Replacing the long-range repulsion in an 11-dot piece of the triangular lattice by a short-range lower bound

The dots, with one orbital each, lie on a triangular grid:

 1   2
   3   4       5
     6   7   8   9
      10
        11

The 16 nearest-neighbour bonds are 1–2–3–4, 6–7–8–9, 10–11, 1–3, 2–4, 3–6, 4–6, 4–7, 5–8, 5–9, 6–10 and 7–10. The Hamiltonian is H = −t Σ hᵢⱼ + U Σ nᵢ↑nᵢ↓ + Σ Vᵢⱼnᵢnⱼ, where hᵢⱼ = Σσ (c†ᵢσ cⱼσ + h.c.) hops along a bond. Here t = 1 and U = 20, so energies are in units of t. The last sum has each pair of dots once. At r spacings apart, Vᵢⱼ is 8/r rounded to 0.01.

E₀ is the lowest energy of this finite extended Hubbard model with four electrons. How much of the repulsion can a short-range model keep, while staying below it as an operator?

Bounds are rounded outwards (lower ones down, upper ones up), and the uniform repulsion W is rounded down. Errors come from the printed numbers.

Up to one-body terms the repulsion is ½Σᵢⱼ Vᵢⱼnᵢnⱼ, with Vᵢᵢ = U. Some of its rows are:
dot 1: 20.00, 8.00, 8.00, 4.62, 2.22, 4.00, 3.02, 2.31, 1.84, 2.67, 2.00
dot 2: 8.00, 20.00, 8.00, 8.00, 3.02, 4.62, 4.00, 3.02, 2.31, 3.02, 2.22
dot 3: 8.00, 8.00, 20.00, 8.00, 2.67, 8.00, 4.62, 3.02, 2.22, 4.00, 2.67
dot 4: 4.62, 8.00, 8.00, 20.00, 4.00, 8.00, 8.00, 4.62, 3.02, 4.62, 3.02
dot 5: 2.22, 3.02, 2.67, 4.00, 20.00, 3.02, 4.62, 8.00, 8.00, 3.02, 2.67
dot 6: 4.00, 4.62, 8.00, 8.00, 3.02, 20.00, 8.00, 4.00, 2.67, 8.00, 4.00

Put xᵢ = nᵢ − ρᵢ, with ρ = (0.73, 0.24, 0.21, 0.3, 0.32, 0.34, 0.15, 0.1, 0.58, 0.11, 0.92) rounded from the density of H's numerical ground state, so that Σxᵢ = 0; all eigenvalues below are on such neutral vectors. If V − W is positive semidefinite on them, dropping ½x·(V − W)x can only lower the energy. This is Onsager's argument, and it leaves the repulsion W and a one-body potential. The simpler model's ground state, tried in the full H, also gives an upper bound. A uniform on-site W can be as large as V's least eigenvalue, 8.947, whose charge pattern is (0.18, −0.24, −0.18, 0.49, −0.09, −0.04, −0.59, 0.37, −0.10, 0.34, −0.14). With W = 8.94, the dropped term's mean in H's numerical ground state is spread over V's eigenvectors as follows.

eigenvalue v | ⟨x²⟩ along it | ½(v − 8.94)⟨x²⟩
8.947 | 0.2172 | 0.001
9.423 | 0.2516 | 0.061
10.409 | 0.2662 | 0.196
11.518 | 0.1928 | 0.249
11.950 | 0.3821 | 0.575
13.417 | 0.1980 | 0.443
13.874 | 0.2036 | 0.502
18.724 | 0.0755 | 0.369
24.453 | 0.0454 | 0.352
30.257 | 0.0254 | 0.271

A small semidefinite program then chooses, for each of three ranges, a W that is positive semidefinite on neutral vectors and makes that mean nearly least, and V − W ⪰ 0 is checked exactly after rounding. The longest-ranged W is not shown. The table has each entry where some W isn't 0.

dot or pair | V | W on-site | W up to one bond
1 | 20.00 | 11.02 | 16.20
2 | 20.00 | 10.13 | 15.05
3 | 20.00 | 8.92 | 14.10
4 | 20.00 | 8.26 | 12.84
5 | 20.00 | 11.95 | 12.73
6 | 20.00 | 10.02 | 14.13
7 | 20.00 | 7.89 | 13.36
8 | 20.00 | 9.12 | 11.33
9 | 20.00 | 11.66 | 14.42
10 | 20.00 | 6.92 | 14.37
11 | 20.00 | 13.32 | 14.55
1–2 | 8.00 | 0 | 3.85
1–3 | 8.00 | 0 | 3.53
2–3 | 8.00 | 0 | 2.93
2–4 | 8.00 | 0 | 2.41
3–4 | 8.00 | 0 | 1.88
3–6 | 8.00 | 0 | 2.50
4–6 | 8.00 | 0 | 1.94
4–7 | 8.00 | 0 | 2.19
5–8 | 8.00 | 0 | 0.42
5–9 | 8.00 | 0 | 1.84
6–7 | 8.00 | 0 | 2.39
6–10 | 8.00 | 0 | 2.85
7–8 | 8.00 | 0 | 2.11
7–10 | 8.00 | 0 | 2.43
8–9 | 8.00 | 0 | 1.43
10–11 | 8.00 | 0 | 3.07

Each interacting model's energy is certified by Cholesky factorization in every spin sector, in about 1.2 s. The best determinant found, with Sᶻ = 1, gives 12.897, which is 0.291 above the last row's upper bound. Errors are measured from that bound, as shares of this correlation energy.

W | largest eigenvalue of V − W | dropped term's mean in H's state | Σ⟨nᵢ↑nᵢ↓⟩ in the simpler model | E₀ ≥ | E₀ ≤ | lower bound's error
none (Hartree) | 30.26 | 11.323 | 0.59 | −12.038 | 28.645 | 8469%
uniform on-site | 21.32 | 3.019 | 0.08 | 7.240 | 17.823 | 1844%
on-site | 20.00 | 1.978 | 0.04 | 9.911 | 16.149 | 926%
up to one bond | 11.71 | 0.471 | 0.01 | 12.074 | 12.740 | 183%
up to two bonds | 4.13 | 0.201 | 0.01 | 12.394 | 12.618 | 73%
all of V | 0.00 | 0.000 | 0.01 | 12.605 | 12.606 | –

A lower bound loses the dropped mean plus whatever the simpler model gains by relaxing: in the row “uniform on-site”, 3.019 + 2.347 = 5.366. Cutting V off in the fluctuations x, while keeping the one-body potential, isn't safe. Taking U alone or U and the bonds' Vᵢⱼ as W leaves least eigenvalues of −11.05 and −11.45 in V − W, and gives energies of about 17.708 and 12.322, the first of which is above E₀. The uniform model's lowest state is a singlet, while the full model's is a triplet.